5-state Potts model on the fcc lattice, with J₁, J₂ and J₃

The infinite fcc lattice consists of the integer points (x, y, z) with x + y + z even, with metric R² = x² + y² + z². Each site has one of 5 colours s, and H = Σ J δ(sᵢ, sⱼ), counting each pair once, with couplings labelled by symmetry class.

class | R² | example | pairs per site
1 | 2 | (0,0,0) to (1,1,0) | 6
2 | 4 | (0,0,0) to (2,0,0) | 3
3 | 6 | (0,0,0) to (2,1,1) | 12

Bound the ground-state energy per site, E₀, for (J₁, J₂, J₃) = (10, 4, −9), (−8, 5, 1), (4, −2, −1), (6, 3, 1), (−6, 1, 2) and (3, 1, 1).

With spatial averages P = ⟨δ(sᵢ, sⱼ)⟩, the energy per site is E = 6J₁P₁ + 3J₂P₂ + 12J₃P₃. An inequality that holds in every state of a small cluster can be averaged over all the cluster's symmetry images. That makes it a linear constraint on these moments in any configuration, periodic or not. Below, a, b, c, … are the values on a cluster's sites, in order, and brackets give the classes of their pairs. Each step adds a constraint that the last optimum violates, and minimizes E again. The steps were picked from a wider search, with the final certificate known.

For (10, 4, −9), E = 60P₁ + 12P₂ − 108P₃. Term by term, E ≥ −108 at the moments (P₁, P₂, P₃) = (0, 0, 1).
On the triangle a (2,0,0), b (1,1,0), c (0,−1,1) [ab in class 1; ac, bc in 3], weights 1, 1, −1 give ⟨Σ N²⟩ = 3 + 2P₁ − 4P₃ ≥ 1, or L₁ = 1 + P₁ − 2P₃ ≥ 0. Here N is the total weight of the sites of one colour, and 5 integers with a given sum have the least Σ N² when as equal as possible. It was −1 at the last optimum; now linear programming gives E ≥ −54 at (0, 0, 1/2).
On the tetrahedron a (0,−1,−1), b (2,0,0), c (1,1,0), d (1,0,1) [bc, bd, cd in 1; ab, ac, ad in 3], weights −1, 1, 1, 1 give ⟨Σ N²⟩ = 4 + 6P₁ − 6P₃ ≥ 1+1, or L₂ = 1 + 3P₁ − 3P₃ ≥ 0. It was −1/2; now E ≥ −52 at (1/3, 0, 2/3).
On (0,0,0), (2,0,0), (1,2,1) [ab in 2; ac, bc in 3], weights 1, 1, −1 give ⟨Σ N²⟩ = 3 + 2P₂ − 4P₃ ≥ 1, or L₃ = 1 + P₂ − 2P₃ ≥ 0. It was −1/3; now E ≥ −48 at (1/3, 1/3, 2/3).
On a (0,0,0), b (1,1,0), c (2,1,1), d (1,2,1), e (0,0,2) [ab, bc, bd, cd in 1; ae in 2; ac, ad, be, ce, de in 3], weights −1, 1, 1, 1, −1 give ⟨Σ N²⟩ = 5 + 4P₁ + 2P₂ − 10P₃ ≥ 1, or L₄ = 2 + 2P₁ + P₂ − 5P₃ ≥ 0. It was −1/3; now E ≥ −44 at (1/3, 2/3, 2/3).
The certificate is E + 44 = 12L₁ + 8L₂ + 12L₄, in which no term is negative. From above, a search of periodic cells suggests colour 1 where 2x + z ≡ 0, 1 mod 4; otherwise colour 2 (4-site cell). Per cell 8 of 24, 8 of 12 and 32 of 48 pairs are alike, which matches the optimum, so E₀ = −44.
Relative to the ordering energy (a uniformly random configuration’s energy minus this one’s), −36/5 + 44 = 184/5, the gap went 174%, 27%, 22%, 11%, 0, and dropping one constraint reopens it to 3.6% (L₁), 11% (L₂) or 11% (L₄). For general couplings the multipliers are −6J₁ − 9J₂ − 12J₃ on L₁, 4J₁ + J₂ + 4J₃ on L₂ and 3J₂ on L₄. Varying J₂ alone, the proof holds for 0 ≤ J₂ ≤ 16/3.

For (−8, 5, 1), E = −48P₁ + 15P₂ + 12P₃. With L₁ to L₄, E ≥ −48 at (1, 0, 0).
On (0,0,0), (2,0,0), (1,1,0) [ac, bc in 1; ab in 2], weights 1, 1, −1 give ⟨Σ N²⟩ = 3 − 4P₁ + 2P₂ ≥ 1, or L₅ = 1 − 2P₁ + P₂ ≥ 0. It was −1; now E ≥ −33 at (1, 1, 0).
On (0,0,0), (1,1,0), (−1,0,1) [ab, ac in 1; bc in 3], weights −1, 1, 1 give ⟨Σ N²⟩ = 3 − 4P₁ + 2P₃ ≥ 1, or L₆ = 1 − 2P₁ + P₃ ≥ 0. It was −1; now E ≥ −24 at (1/2, 0, 0).
On the centred triangle a (0,1,−1), b (−1,−1,0), c (0,0,0), d (1,0,1) [ac, bc, cd in 1; ab, ad, bd in 3], weights 1, 1, −1, 1 give ⟨Σ N²⟩ = 4 − 6P₁ + 6P₃ ≥ 1+1, or L₇ = 1 − 3P₁ + 3P₃ ≥ 0. It was −1/2; now E ≥ −23 at (2/3, 1/3, 1/3).
On a (2,1,−1), b (0,0,0), c (1,1,0), d (0,2,0), e (2,1,1) [ac, bc, cd, ce in 1; ae, bd in 2; ab, ad, be, de in 3], weights 1, 1, −2, 1, 1 give ⟨Σ N²⟩ = 8 − 16P₁ + 4P₂ + 8P₃ ≥ 1+1, or L₈ = 3 − 8P₁ + 2P₂ + 4P₃ ≥ 0. It was −1/3; now E ≥ −45/2 at (3/4, 1/2, 1/2).
The certificate is E + 45/2 = 12L₅ + 6L₆ + (3/2)L₈. Take colour 1 where x + y − z ≡ 0, 2 mod 8; otherwise colour 2 (4-site cell). Per cell 18 of 24, 6 of 12 and 24 of 48 pairs are alike, which matches the optimum, so E₀ = −45/2.
Relative to the ordering energy, −21/5 + 45/2 = 183/10, the gap went 139%, 57%, 8.2%, 2.7%, 0, and dropping one constraint reopens it to 16% (L₅), 8.2% (L₆) or 2.7% (L₈). As P₂ = 1/2 − 2L₆ + (1/2)L₈, any configuration within ε of E₀ has 1/2 − (1/3)ε ≤ P₂ ≤ 1/2 + (1/3)ε.

For (4, −2, −1), E = 24P₁ − 6P₂ − 12P₃. With L₁ to L₈, E ≥ −10 at (0, 1, 1/3).
On (0,0,0), (2,0,0), (0,1,1) [ac in 1; ab in 2; bc in 3], weights 1, −1, 1 give ⟨Σ N²⟩ = 3 + 2P₁ − 2P₂ − 2P₃ ≥ 1, or L₉ = 1 + P₁ − P₂ − P₃ ≥ 0. It was −1/3; now E ≥ −8 at (0, 2/3, 1/3).
The certificate is E + 8 = 2L₂ + 6L₉ + 12P₁. Take colour 1 where 2x + z ≡ 0 mod 4; colour 2 for 1; colour 3 for 2; otherwise colour 4 (4-site cell). Per cell 0 of 24, 8 of 12 and 16 of 48 pairs are alike, which matches the optimum, so E₀ = −8.
Relative to the ordering energy, 6/5 + 8 = 46/5, the gap went 22%, 0, and dropping one constraint reopens it to 11% (L₂) or 22% (L₉). For general couplings the multipliers are J₂ − 4J₃ on L₂, −3J₂ on L₉ and 6J₁ + 12J₃ on P₁. Varying J₃ alone, the proof holds for −2 ≤ J₃ ≤ −1/2. Below −2 the structure is beaten by colour 1 where 2x + z ≡ 0, 1 mod 4; otherwise colour 2 (4-site cell), with moments (1/3, 2/3, 2/3). Above −1/2 it is beaten by colour 1 at (0,0,0); colour 2 at (1,0,1); colour 3 at (1,1,0); otherwise colour 4, with periods (2,0,0), (0,2,0), (0,0,2) (4-site cell), with moments (0, 1, 0).

For (6, 3, 1), E = 36P₁ + 9P₂ + 12P₃. With L₁ to L₉, E ≥ 0 at (0, 0, 0).
On a (1,−1,0), b (0,0,0), c (2,0,0), d (1,1,0), e (1,0,1), f (0,1,1) [ab, ac, ae, bd, be, bf, cd, ce, de, df, ef in 1; ad, bc in 2; af, cf in 3], unit weights give ⟨Σ N²⟩ = 6 + 22P₁ + 4P₂ + 4P₃ ≥ 4+1+1+1+1, or L₁₀ = −1 + 11P₁ + 2P₂ + 2P₃ ≥ 0. It was −1; now E ≥ 36/11 at (1/11, 0, 0).
On a (0,0,0), b (2,0,0), c (1,1,0), d (0,−1,1), e (2,−1,1), f (1,1,2) [ac, ad, bc, be in 1; ab, cf, de in 2; ae, af, bd, bf, cd, ce, df, ef in 3], unit weights give ⟨Σ N²⟩ = 6 + 8P₁ + 6P₂ + 16P₃ ≥ 4+1+1+1+1, or L₁₁ = −1 + 4P₁ + 3P₂ + 8P₃ ≥ 0. It was −7/11; now E ≥ 15/4 at (3/40, 0, 7/80).
On the regular octahedron a (1,0,−1), b (1,−1,0), c (0,0,0), d (2,0,0), e (1,1,0), f (1,0,1) [ab, ac, ad, ae, bc, bd, bf, ce, cf, de, df, ef in 1; af, be, cd in 2], unit weights give ⟨Σ N²⟩ = 6 + 24P₁ + 6P₂ ≥ 4+1+1+1+1, or L₁₂ = −1 + 12P₁ + 3P₂ ≥ 0. It was −1/10; now E ≥ 19/5 at (1/15, 1/15, 1/15).
On a (1,0,−1), b (1,−1,0), c (0,0,0), d (2,0,0), e (1,1,0), f (1,0,1), g (0,1,1) [ab, ac, ad, ae, bc, bd, bf, ce, cf, cg, de, df, ef, eg, fg in 1; af, be, cd in 2; ag, bg, dg in 3], unit weights give ⟨Σ N²⟩ = 7 + 30P₁ + 6P₂ + 6P₃ ≥ 4+4+1+1+1, or L₁₃ = −2 + 15P₁ + 3P₂ + 3P₃ ≥ 0. It was −3/5; now E ≥ 46/9 at (13/108, 0, 7/108).
On a (0,1,−1), b (2,1,−1), c (0,0,0), d (2,0,0), e (1,1,0), f (1,0,1), g (1,2,1) [ac, ae, bd, be, ce, cf, de, df, ef, eg in 1; ab, cd, fg in 2; ad, af, ag, bc, bf, bg, cg, dg in 3], unit weights give ⟨Σ N²⟩ = 7 + 20P₁ + 6P₂ + 16P₃ ≥ 4+4+1+1+1, or L₁₄ = −2 + 10P₁ + 3P₂ + 8P₃ ≥ 0. It was −5/18; now E ≥ 16/3 at (1/9, 0, 1/9).
On a (1,0,−1), b (1,−1,0), c (0,0,0), d (2,0,0), e (1,1,0), f (0,−1,1), g (1,0,1), k (0,1,1) [ab, ac, ad, ae, bc, bd, bf, bg, ce, cf, cg, ck, de, dg, eg, ek, fg, gk in 1; ag, be, cd, fk in 2; af, ak, bk, df, dk, ef in 3], unit weights give ⟨Σ N²⟩ = 8 + 36P₁ + 8P₂ + 12P₃ ≥ 4+4+4+1+1, or L₁₅ = −3 + 18P₁ + 4P₂ + 6P₃ ≥ 0. It was −1/3; now E ≥ 6 at (1/12, 0, 1/4).
The certificate is E − 6 = 2L₁₅ + P₂. Take colour 1 at (0,0,0); colour 2 at (0,0,2); colour 3 at (1,1,0), (1,0,1); colour 4 at (0,1,1), (1,0,3); otherwise colour 5, with periods (2,2,0), (2,0,2), (0,2,2) (8-site cell). Per cell 6 of 48, 0 of 24 and 12 of 96 pairs are alike, and the moments are (1/8, 0, 1/8), so E₀ = 6.
Relative to the ordering energy, 57/5 − 6 = 27/5, the gap went 111%, 51%, 42%, 41%, 16%, 12%, 0, and dropping one constraint reopens it to 12% (L₁₅). In this structure (1,1,0) and its periodic copies can each change at no cost, and no two share a term, so the residual entropy is at least (1/8) ln 3 per site.

For (−6, 1, 2), E = −36P₁ + 3P₂ + 24P₃. With L₁ to L₁₅, E ≥ −29/2 at (2/3, 1/2, 1/3).
On a (1,0,−1), b (0,1,−1), c (2,0,0), d (1,1,0), e (0,2,0), f (2,2,0), g (1,0,1), k (0,1,1), with [ab] for δ(a, b), add these lines, whose means follow the arrows:
  −2([ab] + [ac] + [be] + [cd] + [cg] + [de] + [ek] + [gk]) − 6([ad] + [bd] + [dg] + [dk]) − 12[df] → −52P₁
  2([ag] + [bk]) → 4P₂
  4([af] + [bf] + [fg] + [fk]) + 3([ae] + [bc] + [ck] + [eg]) + [ak] + [bg] → 30P₃
Over 5⁸ states the least sum is −22, so L₁₆ = 11 − 26P₁ + 2P₂ + 15P₃ ≥ 0. It was −1/3; now E ≥ −199/14 at (13/21, 17/42, 2/7).
On the sites of L₁₆, add:
  −([ac] + [be] + [cg] + [ek]) − 2([ab] + [gk]) − 4([ad] + [bd] + [cd] + [de] + [dg] + [dk]) − 8[df] → −40P₁
  2([cf] + [ef]) + [ag] + [bk] → 6P₂
  3([ae] + [bc] + [ck] + [eg]) + 2([af] + [bf] + [fg] + [fk]) + [ak] + [bg] → 22P₃
Over 5⁸ states the least sum is −16, so L₁₇ = 8 − 20P₁ + 3P₂ + 11P₃ ≥ 0. It was −1/42; now E ≥ −71/5 at (28/45, 19/45, 13/45).
The certificate is E + 71/5 = (14/5)L₇ + (3/5)L₁₆ + (3/5)L₁₇. Take colour 1 where z ≡ 0, 1 mod 4; otherwise colour 2 (4-site cell). Per cell 16 of 24, 8 of 12 and 16 of 48 pairs are alike, and the moments are (2/3, 2/3, 1/3), so −71/5 ≤ E₀ ≤ −14. The gap, (3/5)·(1/3) = 1/5, comes from L₁₇ = 1/3. The search did not close it.
Relative to the ordering energy, −9/5 + 14 = 61/5, the gap went 4.1%, 1.8%, 1.6%, and dropping one constraint widens it to 9.5% (L₇), 2.7% (L₁₆) or 1.8% (L₁₇). The simpler choice of colour 1 where x + y − z ≡ 0 mod 3; colour 2 for 1; otherwise colour 3 (3-site cell) has moments (1/2, 0, 1/4), so the certificate's nonzero terms are L₇ = 1/4, L₁₆ = 7/4 and L₁₇ = 3/4, and it lies (14/5)·(1/4) + (3/5)·(7/4) + (3/5)·(3/4) = 11/5 above the lower bound.

For (3, 1, 1), E = 18P₁ + 3P₂ + 12P₃. With L₁ to L₁₇, E ≥ 9/4 at (0, 3/4, 0).
The certificate is E − 9/4 = (3/4)L₁₅ + (9/2)P₁ + (15/2)P₃. Take colour 1 at (0,0,0); colour 2 at (0,0,2); colour 3 at (0,1,1), (0,1,3); colour 4 at (1,1,0), (1,1,2); otherwise colour 5, with periods (2,2,0), (2,0,2), (0,2,2) (8-site cell). Per cell 0 of 48, 18 of 24 and 0 of 96 pairs are alike, which matches the optimum, so E₀ = 9/4.
Relative to the ordering energy, 33/5 − 9/4 = 87/20, dropping one constraint reopens the gap to 5.7% (L₁₅). As P₂ = 3/4 + (1/4)L₁₅ − (9/2)P₁ − (3/2)P₃, any configuration within ε of E₀ has 3/4 − ε ≤ P₂ ≤ 3/4 + (1/3)ε.

The searches whose results were kept took 0.6 s.